Temple and Schur bounds for Cu₄ as a cubane

All 4 sites are Cu²⁺ (s = 1/2). H = Σ J Sᵢ·Sⱼ over 6 bonds (model values, cm⁻¹):
J = 24 on 2–3
J = 20 on 1–2, 1–3, 1–4
J = 16 on 3–4
J = 15 on 2–4
Bound E(S), the lowest energy of total spin S, and find the ground state's spin.

Bounds are rounded outwards (lower ones down, upper ones up), and the terms of Schur's sum are rounded up. Errors and differences come from the printed numbers.

With S(…) summing spins, H is H₀ = 24 S₂·S₃ + 15 S(2,3)·S₄ + 20 S₁·S(2,3,4) plus V = S₃·S₄. If S(2,3) and S(2,3,4) have spins a and b, H₀ has Kambe's levels ε = 4.5 a(a+1) − 2.5 b(b+1) + 10 S(S+1) − 31.125. Also S₃·S₄ ≥ −(1/2)×(1/2 + 1) = −0.75.

By Weyl, a sector's nth level is at least its nth ε − 0.75; ρ is this bound for n = 2. Its first Kambe state has ⟨H⟩ = η ≥ E, where each bond of V adds J × projection factors × the dot product of the groups it joins. V's squared elements w to other states follow from 6j symbols, and only nonzero ones are listed. Temple gives E ≥ η − Σw/(ρ − η) if η < ρ. The Schur complement gives E ≥ L if L < ρ and Σ w/(ε − 0.75 − L) ≤ η − L.

S = 1, 3 multiplets: (a, b) = (0, 1/2) at ε = −13, (1, 3/2) at −11.5, (1, 1/2) at −4.
  η = −13 + 0 = −13, and ρ = −12.25.
  To (1, 1/2) at −4: w = 3/16 = 0.1875
  Temple: E ≥ −13 − 0.1875/0.75 ≥ −13.2500.
  Schur: L = −13.02267 works, as 0.1875/8.27267 ≤ 0.022665 ≤ 0.02267.

S = 0, 2 multiplets: (a, b) = (0, 1/2) at ε = −33, (1, 1/2) at −24.
  η = −33 + 0 = −33, and ρ = −24.75.
  To (1, 1/2) at −24: w = 3/16 = 0.1875
  Temple: E ≥ −33 − 0.1875/8.25 ≥ −33.0228.
  Schur: L = −33.0227 works, as 0.1875/8.2727 ≤ 0.02267 ≤ 0.0227.

Diagonalization certifies −13.02201 ≤ E(1) ≤ −13.02200. Errors from that upper end, relative to η − E ≈ −13 + 13.022 = 0.022, with Schur and Ritz keeping the lowest Kambe states exactly:
  Weyl: ≥ −13.75 (3309%)
  Temple: ≥ −13.2500 (1036%)
  1 to 2 states: ≥ −13.02267 (3.0%), ≤ −13 (100%)
Second-order perturbation theory, −13 − 0.1875/9 ≈ −13.0208, is too high by 5.5% of η − E.

For other spins Weyl gives E(2) ≥ 27.75 from (1, 3/2). So S = 0 is lowest, by between −13.02201 + 33 = 19.97799 and −13.022 + 33.0227 = 20.0007 cm⁻¹.